Barta's bound for the XXZ model on a ring of 4 linked tetrahedra

For 16 spins 1/2, H = Σ (−SᵢˣSⱼˣ − SᵢʸSⱼʸ + 2 SᵢᶻSⱼᶻ) over 28 bonds: the path 1–2–…–16, 1–3, 1–4, 1–16, 2–4, 5–7, 5–8, 6–8, 9–11, 9–12, 10–12, 13–15, 13–16, 14–16. Bound the lowest energy E with total Sᶻ = 0, and the step from E to the lowest energy with Sᶻ = 1.

Bounds are rounded outwards (lower ones down, upper ones up) unless marked “about”, and the stars' minima are rounded down. Errors and the step's range come from the printed bounds.

Every exchange element is −1/2, though the graph has odd loops, so E ≥ min Hψ/ψ for any ψ > 0 on the 12,870 configurations with 8 spins down. If a counts antiparallel bonds, ψ = 1 has Hψ/ψ = 14 − 1.5a. As a is at most 20 and averages 28×2×8×8/(16×15) = 224/15, −16 ≤ E ≤ −8.400.

Take ψ = tᵃ with t = 1.36. Exchanging an antiparallel bond's spins adds −½t^(the change in a) to the diagonal energy. The worst configuration at each a:
a | configurations | down spins of the worst | Hψ/ψ
20 | 82 | {1,2,5,6,9,10,13,14} | −6 − ½(4 + 8t⁻¹ + 8t⁻²) ≥ −13.104
19 | 320 | {1,4,6,7,10,11,13,14} | −5 − ½(4t + 1 + 10t⁻¹ + 4t⁻²) ≥ −12.978
18 | 1028 | {1,4,5,6,10,11,13,14} | −4 − ½(t² + 6t + 2 + 6t⁻¹ + 3t⁻²) ≥ −13.022
17 | 2176 | {2,4,5,6,10,11,13,14} | −3 − ½(2t² + 7t + 4 + 3t⁻¹ + t⁻²) ≥ −12.983
16 | 2766 | {2,4,5,6,10,12,13,14} | −2 − ½(4t² + 8t + 4) ≥ −13.140
15 | 2048 | {1,2,3,6,8,9,12,13} | −1 − ½(2t² + 10t + 3) ≥ −11.150
14 | 1176 | {2…6,10,12,13} | −½(4t² + 8t + 2) ≥ −10.140
13 | 1024 | {1,2,3,6,7,9,10,12} | 1 − ½(2t⁴ + 4t + 3 + 4t⁻¹) ≥ −8.112
12 | 948 | {1,2,3,6,7,10,11,12} | 2 − ½(2t⁴ + 8t + 2) ≥ −7.862
11 | 576 | {1,2,3,4,6,8,9,12} | 3 − ½(t⁶ + 2t² + 3t + 2 + 3t⁻¹) ≥ −6.157
10 | 312 | {1,2,3,4,6,9,10,12} | 4 − ½(t⁶ + 2t⁴ + t² + 2 + 4t⁻¹) ≥ −5.981
9 | 192 | {1,2,3,4,8,9,10,12} | 5 − ½(t⁶ + 2t⁴ + 3t + 2 + t⁻¹) ≥ −4.993
8 | 144 | {1,2,3,4,8,9,10,11} | 6 − ½(t⁶ + t⁴ + t² + 4t + 1) ≥ −3.020
7 | 64 | {1…6,8,9} | 7 − ½(t⁶ + t² + 4t + 1) ≥ −0.309
6 | 8 | {2…9} | 8 − ½(2t² + 4t) ≥ 3.430
4 | 2 | {1,2,3,4,9,10,11,12} | 10 − ½(4t⁶) ≥ −2.656
2 | 4 | {1…8} | 12 − ½(2t⁶) ≥ 5.672
So E ≥ −13.140. Raising t worsens the row a = 16, and lowering it a = 20. Numerically, those values of a hold 3.5% and 16% of the true state's weight.

For comparison, a star of d bonds with Sᶻ = m has its lowest level at −Δ/4 − ½√((d+1)²/4 + (Δ² − 1)m²) if |m| ≤ (d − 1)/2, where Δ = 2 is the zz coupling. Its polarized states, at Δd/4, lie higher. H is half the sum of the stars of 3 and 4 bonds around every site, with the minima −0.5 − ½√(2² + 3×1²) and −0.5 − ½√(2.5² + 3×1.5²), so E ≥ ½(−8×1.823 − 8×2.303) = −16.504.

The eigenvector certifies −12.44502 ≤ E ≤ −12.44501. Barta's and Rayleigh's bounds, each optimized, with parameters counted after symmetry and errors relative to that upper end:
  tᵃ (1 parameter): −13.117 (5.4%) and −11.783 (5.3%)
  a factor per bond (4 parameters, 0.1 s): −12.923 (3.8%) and −12.384 (0.49%)
  + pairs at distance 2 (6 parameters): −12.922 (3.8%) and −12.402 (0.35%)
  + all pairs (11 parameters, 0.2 s): −12.797 (2.8%) and −12.423 (0.18%)
Rayleigh's best t is about 1.805, and at its unrounded value Barta's bound is about −59.1.

With 7 spins down, such functions give [−11.693, −11.4701]. So by them alone the step lies between −11.693 + 12.423 = 0.73 and −11.4701 + 12.797 = 1.3269. That sector's eigenvector certifies [−11.47776, −11.47775], and the two eigenvectors narrow the difference to [0.96725, 0.96727].